Dicke model of 5 qubits

N = 5 qubits with Pauli matrices X, Y, Z couple to an untruncated mode through q = a + a† and y = ΣXᵢ/√N. In units of a's quantum,
H = a†a + 0.5ΣZᵢ + 0.6qy.
Enclose the ground energy E over all spin sectors, and ⟨q²⟩.

Bounds are rounded outwards (lower ones down, upper ones up), and product states' energies are rounded up. Gaps come from the printed numbers.

With |A|² = A†A, a†a = |a − a†|²/4 + q²/4 − 1/2, so the commuting coordinates x = (q, y) have the potential xᵀKx/4, with K = [1, 1.2; 1.2, 0]. The qubits' splitting is Δ = 1. If their total spin were an oscillator (Holstein–Primakoff), the squared frequencies would be the eigenvalues of diag(1, 1)(K + diag(0, 1)), so z² − 2z − 0.44 = 0 and z ≈ −0.200, 2.20. A negative root means that ⟨X⟩ = 0 is unstable at large N, so there is no estimate. A product state with ⟨X⟩ = 0.72, and each mode in its best Gaussian state, gives E ≤ −2.668. Ritz's method on 486 permutation-symmetric states about ⟨X⟩ = 0 gives E ≤ −2.835, a gain of C ≈ 0.167.

From below, subtract |A|²/4 for one operator A on each mode and each qubit, as if the ground state were a Gaussian in x.
For a: A = (a − a†) + 0.81q + 0.86y. Its commutator leaves (0.81 − 1)/2 = −0.095.
For a qubit: A = −icY + 1.22(X − y/√5) + (0.57q + 0.85y)/√5. Its own X has the weight 1.22 + (0.85 − 1.22)/5 = 1.146, so c = 1/1.146 ≈ 0.87260 makes the commutator supply 0.5Z. In the sum over the group, Σ(X − y/√N)² = N − y² and its cross terms cancel, so the group costs 5(c² + 1.22²)/4 ≤ 2.813.
Let W's rows be the linear forms in x that end each A. What is left of K is
K + diag(0, 1.22²) − WᵀW = [0.019, 0.0189; 0.0189, 0.0263].
That is positive semidefinite, with the nonzero pivots 0.019, 0.0075, so E ≥ −0.095 − 2.813 = −2.908.

With more digits, and with parts of W left out:
restriction | lower bound | gap/C | time
no x in the mode's A (adiabatic) | −3.169 | 2.0 | 10 ms
W diagonal | −3.479 | 3.9 | 10 ms
no q in the qubits' A | −3.045 | 1.3 | 10 ms
no y in the mode's A | −3.108 | 1.6 | 7 ms
no restriction | −2.897 | 0.37 | 7 ms

Re-optimized squares give H + 0.05q² ≥ −2.729 and H − 0.05q² ≥ −3.201. Subtracting E ≤ −2.835 and dividing shows 2.12 ≤ ⟨q²⟩ ≤ 7.32 in the ground state, where a's vacuum has 1.

With one thing changed, and C taken afresh in each row:
change | product state's ⟨X⟩ | its energy | oscillator estimate | E | gap/C
mode–qubit couplings × 0.25 | 0 | −2.500000 | −2.511582 | [−2.511541, −2.511525] | 0.0014
× 0.5 | 0 | −2.50000 | −2.55132 | [−2.55033, −2.54994] | 0.0078
× 0.75 | 0 | −2.5000 | −2.6527 | [−2.6379, −2.6329] | 0.038
× 1.5 | 0.951 | −4.435 | unstable | [−4.588, −4.457] | 6.0
× 2 | 0.985 | −7.4170 | unstable | [−7.5155, −7.4240] | 13
each N × 4 | 0.72 | −10.672 | unstable | [−10.910, −10.768] | 1.5
each N × 20 | 0.72 | −53.361 | unstable | [−53.600, −53.448] | 1.7